A local energy with a node for a cosh-type well in four-dimensional hyperbolic space

(a) A particle in four-dimensional hyperbolic space of curvature −1 has H = −∇² + V with V = cosh²r − 12 sech²r (ħ²/2m = 1), where r is the distance from a fixed point. E₀ < E₁ < … are its levels among radial states. Bound the excited level E₁.
(b) As in (a), with V = cosh²r − 36 sech²r.
(c) As in (a), with V = cosh²r − 60 sech²r.

Bounds are rounded outwards (lower ones down, upper ones up). Gaps and percentages come from the rounded numbers as printed.

(a) Here ∇²ψ = ψ″ + 3ψ′ coth r, with weight sinh³r. Put y = sech²r ∈ (0, 1], so that y′ = −2y tanh r, tanh²r = 1 − y and V = 1/y − 12y.

Let ξ = P exp(−∫W dr) have one node. States that vanish at ξ's node form a subspace of codimension one, on which Barta's argument works on each side, so E₁ ≥ inf U with U = Hξ/ξ = V + div W − W² + (2WP′ − ∇²P)/P and div W = W′ + 3W coth r. W is chosen to cancel the pole, and primes mean d/dr.

Take P = y − 1/2 and W = (5/2) tanh r. Then
  2WP′ − ∇²P = 16y² − 8y = 16y(y − 1/2)
  V + div W − W² = 1/y + 5/4 − 13y/4
  U = 1/y + 5/4 + 51y/4
  y(U − 25/3) = 1 − 85y/12 + 51y²/4 = (51/4)(y − 5/18)² + 7/432 ≥ 0
so E₁ ≥ 25/3 > 8.33.

Take P = y − 1/2 and W = (15/4 − 5y/2) tanh r. Then
  2WP′ − ∇²P = −13y + 31y² − 10y³ = (26y − 10y²)(y − 1/2)
  V + div W − W² = 1/y − 45/16 + 353y/16 − 65y²/2 + 25y³/4
  U = 1/y − 45/16 + 769y/16 − 85y²/2 + 25y³/4
  y(U − 10) = 1 − 205y/16 + 769y²/16 − 85y³/2 + 25y⁴/4 = (1 − y)[(y − 1/6)²(1559/48 − 25y/4) + (27/16)(y − 13/54)²] ≥ 0
so E₁ ≥ 10.

Upper bound. The eigenvalues of H on any two-dimensional subspace, its Ritz values, lie above E₀ and E₁ in turn. Take φ = sech⁴r and the orthogonal χ = (y − 5/9)φ. Matrix elements are taken as (g, Hh) = ∫(g′h′ + Vgh). Averaging over the normalized φ², ⟨yⁿ⁺¹⟩/⟨yⁿ⟩ = (2n + 5)/(2n + 9), so ⟨1/y⟩ = 7/3, ⟨y⟩ = 5/9, ⟨y²⟩ = 35/99 and ⟨y³⟩ = 35/143. Then
  (φ, Hφ) = ⟨1/y + 16 − 28y⟩ = 7/3 + 16 − 140/9 = 25/9
  (φ, Hχ) = ⟨−5/(9y) − 71/9 + 356y/9 − 36y²⟩ = −35/27 − 71/9 + 1780/81 − 140/11 = 56/891
  (χ, Hχ) = ⟨25/(81y) + 310/81 − 2779y/81 + 76y² − 48y³⟩ = 175/243 + 310/81 − 13895/729 + 2660/99 − 1680/143 = 63320/104247
  ‖χ‖² = ⟨25/81 − 10y/9 + y²⟩ = 25/81 − 50/81 + 35/99 = 40/891
The Ritz values solve (E − 25/9)(E − 1583/117) = 392/4455, so E₀ ≤ 106/13 − √((629/117)² + 392/4455) < 2.77 and E₁ ≤ 106/13 + √((629/117)² + 392/4455) < 13.54.

So 10.00 ≤ E₁ ≤ 13.54, a gap of 39% of the spacing E₁ − E₀ (9.11). Numerically (uncertified) E₁ ≈ 11.775. On the same scale the lower bounds 8.33 and 10.00 miss it by 38% and 19%, and the upper by 19%.

(b) Put y = sech²r ∈ (0, 1], so that y′ = −2y tanh r, tanh²r = 1 − y and V = 1/y − 36y.

Take P = y − 5/8 and W = (23/6) tanh r. Then
  2WP′ − ∇²P = 64y²/3 − 40y/3 = (64y/3)(y − 5/8)
  V + div W − W² = 1/y − 115/36 − 629y/36
  U = 1/y − 115/36 + 139y/36
  y(U − 2/3) = 1 − 139y/36 + 139y²/36 = (139/36)(y − 1/2)² + 5/144 ≥ 0
so E₁ ≥ 2/3 > 0.66.

Upper bound. Take φ = (sech r)^(9/2) and the orthogonal χ = (y − 3/5)φ. Averaging over the normalized φ², ⟨yⁿ⁺¹⟩/⟨yⁿ⟩ = (n + 3)/(n + 5), so ⟨1/y⟩ = 2, ⟨y⟩ = 3/5, ⟨y²⟩ = 2/5 and ⟨y³⟩ = 2/7. Then
  (φ, Hφ) = ⟨1/y + 81/4 − 225y/4⟩ = 2 + 81/4 − 135/4 = −23/2
  (φ, Hχ) = ⟨−3/(5y) − 223/20 + 63y − 261y²/4⟩ = −6/5 − 223/20 + 189/5 − 261/10 = −13/20
  (χ, Hχ) = ⟨9/(25y) + 609/100 − 1087y/20 + 2411y²/20 − 313y³/4⟩ = 18/25 + 609/100 − 3261/100 + 2411/50 − 313/14 = 11/175
  ‖χ‖² = ⟨9/25 − 6y/5 + y²⟩ = 9/25 − 18/25 + 2/5 = 1/25
The Ritz values solve (E + 23/2)(E − 11/7) = 169/16, so E₀ ≤ −139/28 − √((183/28)² + 169/16) < −12.26 and E₁ ≤ −139/28 + √((183/28)² + 169/16) < 2.34.

So 0.66 ≤ E₁ ≤ 2.34, a gap of 12% of the spacing E₁ − E₀ (14.4). Numerically (uncertified) E₁ ≈ 2.127. On the same scale the lower bound misses it by 10%, and the upper by 1.5%.

(c) Put y = sech²r ∈ (0, 1], so that y′ = −2y tanh r, tanh²r = 1 − y and V = 1/y − 60y.

Take P = y − 18/25 and W = (79/14) tanh r. Then
  2WP′ − ∇²P = 200y²/7 − 144y/7 = (200y/7)(y − 18/25)
  V + div W − W² = 1/y − 2923/196 − 4413y/196
  U = 1/y − 2923/196 + 1187y/196
  y(U + 10) = 1 − 963y/196 + 1187y²/196 = (1187/196)(y − 963/2374)² + 3239/930608 ≥ 0
so E₁ ≥ −10.

Upper bound. Take φ = (sech r)^(11/2) and the orthogonal χ = (y − 2/3)φ. Averaging over the normalized φ², ⟨yⁿ⁺¹⟩/⟨yⁿ⟩ = (n + 4)/(n + 6), so ⟨1/y⟩ = 5/3, ⟨y⟩ = 2/3, ⟨y²⟩ = 10/21 and ⟨y³⟩ = 5/14. Then
  (φ, Hφ) = ⟨1/y + 121/4 − 361y/4⟩ = 5/3 + 121/4 − 361/6 = −113/4
  (φ, Hχ) = ⟨−2/(3y) − 115/6 + 1217y/12 − 405y²/4⟩ = −10/9 − 115/6 + 1217/18 − 675/14 = −37/42
  (χ, Hχ) = ⟨4/(9y) + 109/9 − 847y/9 + 765y²/4 − 465y³/4⟩ = 20/27 + 109/9 − 1694/27 + 1275/14 − 2325/56 = −169/504
  ‖χ‖² = ⟨4/9 − 4y/3 + y²⟩ = 4/9 − 8/9 + 10/21 = 2/63
The Ritz values solve (E + 113/4)(E + 169/16) = 1369/56, so E₀ ≤ −621/32 − √((283/32)² + 1369/56) < −29.53 and E₁ ≤ −621/32 + √((283/32)² + 1369/56) < −9.27.

So −10.00 ≤ E₁ ≤ −9.27, a gap of 3.6% of the spacing E₁ − E₀ (20.2). Numerically (uncertified) E₁ ≈ −9.332. On the same scale the lower bound misses it by 3.3%, and the upper by 0.31%.